The dipole polarizability of a Coulomb tail with a modified core, in two dimensions

One particle moves in the 2D continuum with H = −½∇² + V and V = 3/(2r) − 3/(r + 1/4). The positive function ψ = (1 + 4r) exp(−r) solves Hψ = Eψ with E = −1/2, and so is the ground state. For W = r cos φ, bound α = 2⟨Wψ|(H − E)⁻¹|Wψ⟩/⟨ψ|ψ⟩ from both sides, using only averages in ψ. Bounds are rounded outwards. Widths are taken from the printed bounds; other table entries, intermediate steps and diagnostics use unrounded values.

As an exception, percentages come from the printed numbers.

The density ψ² has ⟨r⟩ = 61/33, ⟨r²⟩ = 97/22, ⟨r³⟩ = 141/11 and ⟨r⁴⟩ = 965/22. With u = rψ′/ψ, ⟨u²⟩ = 41/22, ⟨u²r⟩ = 69/11 and ⟨u²r²⟩ = 525/22, and by parts ⟨2urᵏ⟩ = −(k + 2)⟨rᵏ⟩. The angular factor Y = cos φ has mean square 1/2, and −r²∇²Y = Y.

For a trial response Fψ, the energy above E is ½⟨|∇F|²⟩, so Hylleraas's principle reads α ≥ ⟨4FW − |∇F|²⟩. With F = f(r)Y this is (1/2)⟨4fr − f′² − f²/r²⟩. The best multiple of r gives Kirkwood's α ≥ (1/2)×(97/11)²/2 = 9409/484 ≈ 19.44. Adding r² gives the matrix [2, 61/11; 61/11, 485/22] and source v = (97/11, 282/11), so f = 12641r/3228 + 287r²/1614 and α ≥ (1/2)×(1388045/35508) = 1388045/71016 ≈ 19.545.

From above, take any flow J that carries the induced charge, −∇·(ψ²J) = 2ψ²W. Then ⟨4FW − |∇F|²⟩ = ⟨|J|² − |J − ∇F|²⟩, so α ≤ ⟨|J|²⟩ (Thomson's principle), with no need for a gap. For J = aY r̂ + br∇Y, any a(r) fixes b = 2r² + ra′ + (1 + 2u)a, and α ≤ (1/2)⟨a² + b²⟩. A purely angular flow gives α ≤ 2⟨r⁴⟩ = 965/11 ≈ 87.73. For a = c, the bound is (1/2)[1930/11 − 2×(291/11)c + Bc²], with B = 4×(41/22) − 2 = 60/11. At c = 97/20 it is α ≤ 943/40 ≈ 23.58. Two terms have B = [60/11, 14; 14, 1033/22] and the source 3v, so a = 40035/14548 + 2973r/3637 and α ≤ 6366823/320056 ≈ 19.893.

With n terms on each side (powers 1, 2, 3, 4, … in f, and one lower in a):
n | ms | α ≥ | α ≤ | width/α
1 | 2 | 19.4 | 23.6 | 21%
2 | 3 | 19.54 | 19.90 | 1.8%
3 | 5 | 19.65 | 19.83 | 0.91%
4 | 9 | 19.699 | 19.791 | 0.47%
6 | 19 | 19.728 | 19.762 | 0.17%
8 | 29 | 19.736 | 19.752 | 0.081%
12 | 66 | 19.7406 | 19.7445 | 0.020%

Before rounding, the width is exactly ⟨|J − ∇F|²⟩. Kirkwood's value, 9409/484, is 1.5% too low. Read backwards with the last row, Unsöld's α ≤ 2⟨W²⟩/Δ limits the gap Δ from E to this channel's spectrum to at most 0.2234. The continuum is 1/2 above E, so the channel holds a bound state.